Casimir bounds for Cr₇Cu as a ring of 8

Sites 1…7 are Cr³⁺ (s = 3/2); site 8 is Cu²⁺ (s = 1/2). H = Σ J Sᵢ·Sⱼ over 8 bonds (model values, cm⁻¹):
J = 20 on 1–8, 7–8
J = 12 on 1–2, 2–3, 3–4, 4–5, 5–6, 6–7
Bound E₀, the lowest of its 32,768 energies, by splitting H into solvable pieces.

Bounds are rounded outwards (lower ones down, upper ones up). Gaps, the slack and its shares come from the printed numbers.

If H is a sum of pieces, E₀ is at least the sum of their lowest eigenvalues. S(A) sums the spins on the sites A, so S(A)² = Σ s(s+1) + 2Σ Sᵢ·Sⱼ. Two such spins of sizes a and b, coupled to c (written a ⊗ b → c), have S(A)·S(B) = [c(c+1) − a(a+1) − b(b+1)]/2. Images are under (1 7)(2 6)(3 5).

Minimizing each bond, E₀ ≥ −6×12×(3/2)×(3/2 + 1) − 2×20×(1/2)×(3/2 + 1) = −320. That would need S₂·S(1,3) = −2×3.75 = −7.5, below its minimum −6.

A star is a site with some of its neighbours. A linear program shares the couplings among stars:
  12 S₂·S(1,3) ≥ −12×(3/2)×(3 + 1) = −72; likewise S₆·S(5,7)
  12 S₄·S(3,5) ≥ −12×(3/2)×(3 + 1) = −72
  20 S₈·S(1,7) ≥ −20×(1/2)×(3 + 1) = −40
So E₀ ≥ −2×72 − 72 − 40 = −256.

Any state's mean energy bounds E₀ from above. A collinear state with 2, 4, 6, 8 down satisfies every bond and gives −6×27 − 2×15 = −192. In a coupled state Sᵢ acts as gᵢS(A) (projection theorem), with g = 1 at first. Joining A to B adds the energy K times the product S(A)·S(B), where K = Σ J gᵢgⱼ over the bonds between them:
  Align S(1,3) to 3: g = 1/2.
  Align S(6,8) to 2: g = 1/4 for s = 1/2 and 3/4 for s = 3/2.
  S(1,3) with S₂, 3 ⊗ 3/2 → 3/2: product (3.75 − 12 − 3.75)/2 = −6, K = 2×12×(1/2) = 12, energy −72; g scales by (12 − 6)/3.75 = 8/5 and −3/5.
  S(1,2,3) with S₅, 3/2 ⊗ 3/2 → 3: product (12 − 3.75 − 3.75)/2 = 2.25, K = 0, energy 0; g scales by 1/2 and 1/2.
  S(1,2,3,5) with S₄, 3 ⊗ 3/2 → 3/2: product (3.75 − 12 − 3.75)/2 = −6, K = 12×(2/5) + 12×(1/2) = 10.8, energy −64.8; g scales by (12 − 6)/3.75 = 8/5 and −3/5.
  S(1…5) with S₇, 3/2 ⊗ 3/2 → 3: product (12 − 3.75 − 3.75)/2 = 2.25, K = 0, energy 0; g scales by 1/2 and 1/2.
  S(1…5,7) with S(6,8), 3 ⊗ 2 → 1: product (2 − 12 − 6)/2 = −8, K = 20×(1/4)×(8/25) + 12×(2/5)×(3/4) + 12×(1/2)×(3/4) + 20×(1/4)×(1/2) = 12.2, energy −97.6.
So E₀ ≤ −72 − 64.8 − 97.6 = −234.4, with S = 1.

method | certified E₀ | relative gap to −246.01
8 bonds | ≥ −320.00 | 30%
+ 8 stars | ≥ −256.00 | 4.1%
+ mixtures of S(A)², S(B)², S(A)·S(B) (0.3 s) | ≥ −256.00 | 4.1%
SDP, ⟨O†O⟩ ≥ 0 for O linear in the spins (16 moments, <0.1 s) | ≥ −337.09 | 37%
SDP, O quadratic (214 moments, 0.3 s) | ≥ −247.52 | 0.61%
collinear | ≤ −192.00 | 22%
coupled | ≤ −234.40 | 4.7%
diagonalization (blocks ≤ 826, 1 s) | −246.02 to −246.01 | 0

Uncertified ⟨Sᵢ·Sⱼ⟩, averaged over images, in the ground state (coupled state in brackets): −3.02 (−3.00) on 1–2, −0.96 (−0.82) on 1–8, −2.78 (−2.70) on 2–3, −2.85 (−2.70) on 3–4. The last split's slack, −246.01 + 256 = 9.99, divides among its pieces by how far their means in that state (from unrounded correlations) exceed their minima:
piece | mean | minimum | share with images
12 S₂·S(1,3) | −69.62 | −72 | 48%
12 S₄·S(3,5) | −68.46 | −72 | 35%
20 S₈·S(1,7) | −38.3 | −40 | 17%

Diagonalization finds S = 1 for the ground state. It puts other total spins, led by 2, above −232.82, so at least 13.19 cm⁻¹ higher.